NH⁷⁺ at a bond length of 0.6, lowest π state: a short moment bootstrap, with its complete proof

An electron moves around two fixed nuclei on the z axis: A, of charge 7, at z = −0.3, and B, of charge 1, at z = 0.3. Its distances are a from A and b from B. E is the lowest level with angular momentum 1 about the z axis. In atomic units, without the constant Coulomb energy between A and B,
  H = −∇²/2 + V, with V = −7/a − 1/b.
A large variational calculation gives a computed E, which guides the searches but is not used in the proofs. The task is to bound E from both sides without a basis set, by a proof that can be checked by hand.

Use the prolate spheroidal coordinates λ = 5(a + b)/3 and μ = 5(a − b)/3, and let p = λ² − μ², so that λ ≥ 1, −1 ≤ μ ≤ 1 and V = 20μ/p − 80λ/(3p). The lowest state is unique and has no nodes beyond those that its symmetry forces, so it is χ times a function of λ and μ, where χ = x + iy. As ∇²χ = 0, ∇²(χf) = χΔf, where Δf = ∇²f + 2∇χ·∇f/χ. Then
  |∇λ|² = 100(λ² − 1)/(9p), |∇μ|² = 100(1 − μ²)/(9p), ∇λ·∇μ = 0, Δλ = 400λ/(9p), Δμ = −400μ/(9p).

Let ψ be the lowest state, ⟨X⟩ the mean of X with weight |ψ|², and g = ∇ ln(ψ/χ). For any function f, ⟨f(H − E)⟩ = 0, which after integrating by parts reads
  ⟨f|g|²/2 + f(V − E) − Δf/4⟩ = 0.
For any vector field Y, integrating by parts gives
  ⟨Y·g + div Y/2⟩ = 0,
where div includes the weight |χ|², so that div(h∇v) = ∇h·∇v + hΔv. Here Y and ∇f must stay bounded near the charges, have no jumps, and grow at most like a power, so that no boundary term is left. The bootstrap keeps a few of these identities, forgets that they come from a wave function, and allows any probability distribution of the configuration and of g that satisfies them. The bound is the lowest energy of any allowed distribution. An identity that this distribution already satisfies can't improve it alone. One that it violates may not either, if other distributions tie with it. To prove a bound, add the identities with multipliers, so that f and Y become sums. Completing the square in g gives
  ⟨f(V − E) − Δf/4 + div Y/2 − |Y|²/(2f)⟩ ≤ 0, provided that f ≥ 0.
So if the function in these brackets is nowhere negative with E₀ in place of E, then (E − E₀)⟨f⟩ ≥ 0, and E ≥ E₀. “Proved” means that this was verified rigorously for all configurations by Bernstein subdivision. Proved bounds are rounded outwards, the window comes from the printed bounds, and its percentage is rounded up. Limits are for ε → 0⁺, and a vanishing probability can still add to a mean that is large there. The distributions are rounded, so they meet even the kept identities only to within about 3% of their terms.

Each round scans a list of 18 simple identities for single additions, taking each f with its matching Y. It also looks for groups, by adding all the identities up to some degree and, if they gain, dropping the least useful in turn. It sets aside additions that gain too little, are numerically doubtful, or would bring more than 6 new identities or 12 in all. Of the rest it keeps the one with the largest estimate of ln(old gap/new gap)/(n + 1), even if another has a better bound. Here n is the number of identities added, and the gap is to the computed E. Any other additions shown are picked afterwards, and only if their bounds are worse and don't nearly tie. The tests on the distributions also come afterwards, and play no part in the choice.

Start with (1) and (2):
  (1) f = 1: ⟨|g|²⟩/2 + 20⟨μ/p⟩ − 80⟨λ/p⟩/3 − E = 0.
  (2) Y = ∇λ: ⟨∇λ·g⟩ + 200⟨λ/p⟩/9 = 0.
With f = 1 and Y = 2.1∇λ, E ≥ −24.5 is proved.
The allowed distribution with the lowest energy is about this one (computed), which no wave function has:
  probability 1 at λ = 1/ε + 1, μ = 0 (far away, in the midplane), with g = −2.1∇λ
  probability 2.1ε at λ = 1, μ = ε − 1 (at A), with g = −2.1∇λ

Round 1. Some of the candidate identities, tested on this distribution with E = −24.5:
  (3) Y = λ∇μ: ⟨λ∇μ·g⟩ − 200⟨λμ/p⟩/9 = 0.
    Here the left side is 0 + 23.3 ≈ 23.3.
  (4) Y = ∇μ: ⟨∇μ·g⟩ − 200⟨μ/p⟩/9 = 0.
    Here the left side is 0 + 23.3 ≈ 23.3.
  (5) Y = μ∇μ: ⟨μ∇μ·g⟩ + 50⟨1/p⟩/9 − 250⟨μ²/p⟩/9 = 0.
    Here the left side is 0 + 5.8 − 29.2 ≈ −23.4.
  (6) f = λ: ⟨λ|g|²⟩/2 − 100⟨λ/p⟩/9 − 80⟨λ²/p⟩/3 + 20⟨λμ/p⟩ − E⟨λ⟩ = 0.
    Here the left side tends to +∞.
  (7) Y = λ∇λ: ⟨λ∇λ·g⟩ + 250⟨λ²/p⟩/9 − 50⟨1/p⟩/9 = 0.
    Here the left side tends to −∞.
Adding identities to those kept so far would give (computed):
  (3): E ≥ −12.99
  (4) and (5): E ≥ −7.46
  (6) and (7): E ≥ −17.50
  (5): E ≥ −9.62
  (4): E ≥ −8.00
Keep (4) and (5). The optimum is near f = 1 and Y = 1.13∇λ + (0.913 − 0.103μ)∇μ.
The search goes on, and adds identities in three more rounds. A short proof is then sought for each round in turn, from the last back, and this is the latest round that gives one. The best bound proved along the way, by Bernstein subdivision, is E ≥ −7.3904, with f = 1 + 0.002λ² − 0.0613μ² and Y = (1.09514 + 0.0207λ − 0.07μ²)∇λ + (0.92806 − 0.1516μ + 0.0018λ² − 0.0836μ²)∇μ.

No short proof is found for E₀ = −7.47, so settle for E₀ = −7.5. Try larger and larger scales for the multipliers, rounding them to whole numbers one at a time and optimizing the rest again. The shortest proof found has f = 36 and Y = 41∇λ + (33 − 4μ)∇μ. Then
  Δf = 0
  div Y = −400(1 − 41λ + 33μ − 5μ²)/(9p)
  |Y|² = 168100(λ² − 1)/(9p) + 100(1 − μ²)(33 − 4μ)²/(9p)
  U = f(V − E₀) − Δf/4 + div Y/2 = 10(243p − 4(5 + 11λ + 3μ − 25μ²))/(9p)
No term of f is negative, so it remains to show that 2fU ≥ |Y|². Multiply by D = 9(λ² − μ²), which is positive:
  2DU = −400 − 880λ − 240μ + 4860λ² − 2860μ²
  D|Y|² = −59200 − 26400μ + 168100λ² − 107300μ² + 26400μ³ − 1600μ⁴
  N = D(2fU − |Y|²) = 44800 − 31680λ + 17760μ + 6860λ² + 4340μ² − 26400μ³ + 1600μ⁴
N/(Df²) is lowest near λ = 2.5, μ = −0.41, so try simple squares, including some that are small there, along with factors that can't be negative in any configuration, and choose among them by linear programming:
  N = 5920(1 + 2μ)²(1 − μ) + 4320(2 − λ)² + 2400(3 − λ)² + 2720μ²(1 − μ) + 140λ² + 1620μ² + 1600μ⁴
In the final forms, every term is a product of squares and of factors that are nonnegative in the allowed ranges, so N ≥ 0 everywhere, and E ≥ −7.5.

For an upper bound, try ψ = χP exp(−S), with S = αλ and P a polynomial. With the parameters optimized (computed), a constant polynomial gives −6.569.
For one more term in it, 10 candidates are tried. The best, and a few of those that do clearly worse, would give:
  λ²: −6.570
  μ²: −6.576
  λμ: −7.126
  λμ²: −6.575
  μ: −7.281
Keep μ.
The other nine are tried for the next term, and are listed in the same way:
  λ²: −7.281
  λ: −7.281
  λμ: −7.281
  λ²μ²: −7.324
  μ²: −7.378
Keep μ².

Take S = 9λ/8 and P = 2 − 2μ + μ². By the variational principle E ≤ ⟨WP² + |∇P|²/2⟩/⟨P²⟩, where ⟨X⟩ is now the mean of X with weight |χ|² exp(−2S). Here
  W = V + ΔS/2 − |∇S|²/2 = 5(135 − 32λ + 384μ − 135λ²)/(96p)
  P² = 4 − 8μ + 8μ² − 4μ³ + μ⁴
  |∇P|²/2 = 200(1 − 2μ + 2μ³ − μ⁴)/(9p)
The volume element times |χ|² is proportional to (1 − μ²)(λ² − 1)(λ² − μ²), with μ from −1 to 1 and λ from 1 to ∞. Every integrand is then a polynomial times exp(−kλ), and the integrals Aₙ of λⁿ exp(−kλ) obey Aₙ = A₀ + nAₙ₋₁/k.
With the exact means, ⟨P²⟩ ≈ 5.5957 and ⟨WP² + |∇P|²/2⟩ ≈ −41.285, which proves E ≤ −7.377.

Together, −7.5 ≤ E ≤ −7.377, a window of 0.123. The continuum for this symmetry starts at 0, so the state is bound, and the window is at most 1.7% of its binding energy.